Building a superpotential for a Klapisch-type model potential, one function at a time

In the continuum in three dimensions, H = −½∇² + V(r) in atomic units, with V(r) = −(1 + 4e^(−4r) + 10r e^(−2r))/r. Bound the lowest level E with ℓ = 2 and with ℓ = 4 by factorizing H. Errors are relative to the binding energy.

Bounds are rounded outwards (lower ones down, upper ones up). Errors come from the printed numbers, unless stated otherwise.

For ℓ = 2 and any φ(r), let A = d/dr − 3/r + φ. On reduced radial functions H = ½A†A + L, where L = V + ½(φ′ + 6φ/r − φ²), so E ≥ inf L (Barta), as A†A ≥ 0. If the solution of Au = 0 has a finite norm and energy, it gives the upper bound ⟨L⟩. Maximizing inf L is a convex problem. Of 27 candidate terms, each step adds the one that does best and can be rounded and proved in interval arithmetic, with near ties going to the shorter formula. A few of the others, picked by rank, are compared with it, using unrounded and uncertified optima. The tables give each step's bounds, L at a few radii, and the time to round and prove the lower bound. Errors are measured from the middle of the node count's interval.

1. Alone, 1/√r leaves an error of 19%. Using 1/(2 + r) instead would make it 1.7 times as large, and using 1/r instead would make it 2.3 times as large. With φ = 1.1/√r, L = 3.025/r^(3/2) − 1.605/r − 10e^(−2r) − 4e^(−4r)/r ≥ −0.067, tightest at r ≈ 8.0. Here u = r³ exp(−2.2√r).
2. Adding 1/(5 + r) removes 74% of the error. That gain would be 89% as large with r/(4 + r²), 22% with e^(−0.2r) and 1.0% with 1/r. With φ = 4/√r − 13.6/(5 + r), L = 11/r^(3/2) − 9/r − 40.8/(r(5 + r)) + 54.4/(√r (5 + r)) − 85.68/(5 + r)² − 10e^(−2r) − 4e^(−4r)/r ≥ −0.0592, tightest at r ≈ 6.6 and 21. Here u = r³ (5 + r)^(13.6) exp(−8√r).
3. Adding r/(4 + r²) removes 85% of the error. That gain would be 89% as large with e^(−0.5r), 76% with r/√(25 + r²) and 1.9% with 1/r. With φ = 3.04/√r − 6.33/(5 + r) − 2.046r/(4 + r²), L = 8.36/r^(3/2) − 5.6208/r − 18.99/(r(5 + r)) + 19.2432/(√r (5 + r)) − 7.161/(4 + r²) + 6.21984√r/(4 + r²) − 16.86945/(5 + r)² − 12.95118r/((5 + r)(4 + r²)) − 0.047058r²/(4 + r²)² − 10e^(−2r) − 4e^(−4r)/r ≥ −0.05687, tightest at r ≈ 5.4 and 12.

A validated node count gives −0.056450 < E < −0.056449.
step | lower | error | upper | error | L(3) | L(6.2) | L(9.7) | L(14) | L(20) | time
1 | −0.067 | 19% | −0.0532 | 5.8% | 0.0224 | −0.0630 | −0.0653 | −0.0569 | −0.0464 | 10 ms
2 | −0.0592 | 4.9% | −0.0549 | 2.7% | −0.0206 | −0.0590 | −0.0581 | −0.0584 | −0.0591 | 40 ms
3 | −0.05687 | 0.74% | −0.05634 | 0.19% | −0.05384 | −0.05677 | −0.05677 | −0.05672 | −0.05506 | 80 ms

Refitting without one term multiplies the final unrounded error by 29 (1/√r), 8.4 (1/(5 + r)) and 6.5 (r/(4 + r²)). At step 3 the dual optimum (uncertified), the lowest-energy distribution that these terms can't rule out, puts probabilities 0.006, 0.294 and 0.700 at r ≈ 1.94, 5.33 and 11.8. Its ⟨r⟩ ≈ 9.84 and ⟨V⟩ ≈ −0.119 compare with the true 10.2 and −0.118.

For ℓ = 4, L = V + ½(φ′ + 10φ/r − φ²).

1. Alone, 1/√r leaves an error of 11%. Using 1/(5 + r) instead would make it 1.7 times as large, and using 1/r instead would make it 2.2 times as large. With φ = 1/√r, L = 4.75/r^(3/2) − 1.5/r − 10e^(−2r) − 4e^(−4r)/r ≥ −0.0222, tightest at r ≈ 23. Here u = r⁵ exp(−2√r).
2. Adding r/(2500 + r²) removes 95% of the error. That gain would be 97% as large with r e^(−0.02r). With φ = 0.56/√r + 11.1r/(2500 + r²), L = 2.66/r^(3/2) − 1.1568/r + 61.05/(2500 + r²) − 6.216√r/(2500 + r²) − 10e^(−2r) − 72.705r²/(2500 + r²)² − 4e^(−4r)/r ≥ −0.02011, tightest at r ≈ 18 and 34. Here u = r⁵ (2500 + r²)^(−5.55) exp(−1.12√r).
3. Adding 1/(5 + r) removes 25% of the error. That gain would be 53% as large with r/(25 + r²). With φ = 1.3/√r + 6.7r/(2500 + r²) − 3.417/(5 + r), L = 6.175/r^(3/2) − 1.845/r − 17.085/(r(5 + r)) + 4.4421/(√r (5 + r)) − 4.1294445/(5 + r)² + 36.85/(2500 + r²) − 8.71√r/(2500 + r²) + 22.8939r/((5 + r)(2500 + r²)) − 10e^(−2r) − 29.145r²/(2500 + r²)² − 4e^(−4r)/r ≥ −0.020082, tightest at r ≈ 16 and 30.

A validated node count gives −0.02000003 < E < −0.02000002.
step | lower | error | upper | error | L(10) | L(19) | L(27) | L(36) | L(50) | time
1 | −0.0222 | 11% | −0.01904 | 4.8% | 0.0002 | −0.0216 | −0.0217 | −0.0197 | −0.0166 | 10 ms
2 | −0.02011 | 0.55% | −0.0199926 | 0.037% | −0.01672 | −0.02010 | −0.02006 | −0.02010 | −0.01946 | 40 ms
3 | −0.020082 | 0.41% | −0.0199943 | 0.029% | −0.01882 | −0.020060 | −0.020071 | −0.020022 | −0.019290 | 70 ms

At step 3 the dual optimum (uncertified), the lowest-energy distribution that these terms can't rule out, puts probabilities 0.241 and 0.759 at r ≈ 15.8 and 30.8. Its ⟨r⟩ ≈ 27.2 and ⟨V⟩ ≈ −0.0399 compare with the true 27.5 and −0.0400.

These factorizations alone put the excitation energy between 0.03625 and 0.03688.